Contact forces on a line: energy bounds for AAABBB with masses 1 : 1

Particles on a continuous line, at zero total momentum, have H = Σpᵢ²/2mᵢ − Σgᵢⱼ δ(xᵢ − xⱼ), with ħ = 1, masses m_A = 1 and m_B = 1, and couplings g_AA = 1, g_AB = 1 and g_BB = 2. Like particles are bosons. Bound the bottom E of the spectrum of AAABBB, and test its stability.

Bounds given as decimals are rounded outwards (lower ones down, upper ones up), and decimal values of ε down. Percentages come from the printed numbers.

Pairs. If the kinetic energy is shared out as Σaᵢⱼpᵢⱼ², with pᵢⱼ conjugate to xᵢ − xⱼ, each attractive pair contributes at least −g²/4a. With μ the reduced mass, the naive a = 1/(10μ) drops the pairs' overall motion, and Hall and Post's a = (mᵢ + mⱼ)/(2μΣm) does not. Their optimized version also mixes spectators' momenta into each pᵢⱼ (particles are numbered alphabetically). Percentages are gaps to the best upper bound, relative to its size.
The attractive pairs AA, AB and BB get a = (1/5, 1/5, 1/5) and E ≥ 3 × (−5/4) + 9 × (−5/4) + 3 × (−5) = −30 (131%), or a = (1/3, 1/3, 1/3) and E ≥ 3 × (−3/4) + 9 × (−3/4) + 3 × (−3) = −18 (38%). With p₁₂ = (p₁ − p₂)/2, p₁₄ = (p₁ − p₄)/2 − (3/44)(p₂ + p₃) − (5/44)(p₅ + p₆) and p₄₅ = (p₄ − p₅)/2, the shares can be a = (0.30497, 0.28009, 0.49942), rounded down, and E ≥ −16.50 (27%).

Orderings. Cut space into the orderings of the particles, and split each contact's g into shares y and y′ for the two orderings that meet there. In one ordering, give the particles numbers u that step up by y from left to right. Completing the squares |∂ᵢΨ + 2mᵢuᵢΨ|², with Σmu shifted to 0, absorbs those shares and leaves the energy ε = −2[Σmu² − (Σmu)²/Σm], so E ≥ min ε. One choice is y = g/2. Another is Barta's, 2mᵢuᵢ = −∂ᵢ ln ψ for ψ = exp(−Σκᵢⱼ|xᵢ − xⱼ|) with κ = μg, and then ε is ψ's local energy. Mirror images are counted together.
Here κ = 1/2 (AA), 1/2 (AB) and 1 (BB).
ordering | ε for y = g/2 | 2mu from ψ | its ε
AAABBB | −17 | −5/2, −3/2, −1/2, −1/2, 3/2, 7/2 | −47/4
AABABB | −35/3 | −5/2, −3/2, −3/2, 1/2, 3/2, 7/2 | −51/4
AABBAB | −14 | −5/2, −3/2, −3/2, 1/2, 3/2, 7/2 | −51/4
AABBBA | −59/3 | −5/2, −3/2, −3/2, 1/2, 5/2, 5/2 | −47/4
ABAABB | −35/3 | −5/2, −5/2, −1/2, 1/2, 3/2, 7/2 | −55/4
ABABAB | −35/4 | −5/2, −5/2, −1/2, 1/2, 3/2, 7/2 | −55/4
ABABBA | −161/12 | −5/2, −5/2, −1/2, 1/2, 5/2, 5/2 | −51/4
ABBAAB | −161/12 | −5/2, −5/2, −1/2, 1/2, 3/2, 7/2 | −55/4
BAAABB | −35/3 | −7/2, −3/2, −1/2, 1/2, 3/2, 7/2 | −59/4
BAABAB | −35/4 | −7/2, −3/2, −1/2, 1/2, 3/2, 7/2 | −59/4
Halving is limited by AABBBA, where u = (0, 1/2, 1, 2, 3, 7/2) and E ≥ −2[53/2 − 10²/6] = −59/3 (51%). Barta's choice is limited by BAAABB, and gives E ≥ −59/4 (13%).

Best shares. Maximizing min ε, with y + y′ ≥ g at each contact, is a convex problem, whose solution is rounded here. The last column compares its multipliers with the orderings' probabilities in the best one-term trial state, each rounded so that they add up to 1.
ordering | y | ε | probability
AAABBB | 0.5, 0.5, 0.136, 1, 1 | −13.03 | 0.116 / 0.125
AABABB | 0.5, 0.176, 0.864, 0.532, 1 | −13.03 | 0.104 / 0.107
AABBAB | 0.5, 0.139, 1, 0.468, 0.919 | −13.03 | 0.105 / 0.107
AABBBA | 0.5, 0.103, 1, 1, 0.081 | −13.03 | 0.132 / 0.139
ABAABB | 0.202, 0.824, 0.5, 0.497, 1 | −13.03 | 0.092 / 0.090
ABABAB | 0.174, 0.861, 0.544, 0.503, 0.89 | −13.03 | 0.092 / 0.090
ABABBA | 0.143, 0.897, 0.5, 1, 0.11 | −13.03 | 0.115 / 0.117
ABBAAB | 0.141, 1, 0.456, 0.5, 0.857 | −13.03 | 0.093 / 0.089
BAAABB | 0.798, 0.5, 0.5, 0.46, 1 | −13.02 | 0.076 / 0.068
BAABAB | 0.826, 0.5, 0.5, 0.54, 0.859 | −13.03 | 0.075 / 0.068
So E ≥ −13.03, and with six decimals in y, E ≥ −13.026 (0.15%, 0.1 s).

Upper bounds. The state exp(−Σ c × gap between neighbours) is continuous if each rate c depends only on the two groups that the gap separates, and an ordering then has weight Π1/c, as does its mirror image.
Barta's ψ has c = 5/2 (A|AABBB), 7/2 (B|AAABB), 4 (AA|ABBB), 5 (AB|AABB), 5 (BB|AAAB), 9/2 (AAA|BBB) and 11/2 (AAB|ABB), and the weighted mean of its ε gives E ≤ −12.97. Rates (2.6, 3.4, 4.2, 5, 5, 4.7, 5.5) give −12.998, and a sum of six such terms gives −13.007 (4.4 s).

Result. The same method bounds the fragments, whose energies are the break-up thresholds. For the whole cluster, −13.026 ≤ E ≤ −13.007. The thresholds obey E(AABBB) ≥ −8.828, E(AAABB) ≥ −6.183, E(ABBB) + E(AA) ≥ −6.149 and E(BBB) + E(AAA) ≥ −5.000, and the rest are no lower than the last, so AAABBB is stable by at least 4.1.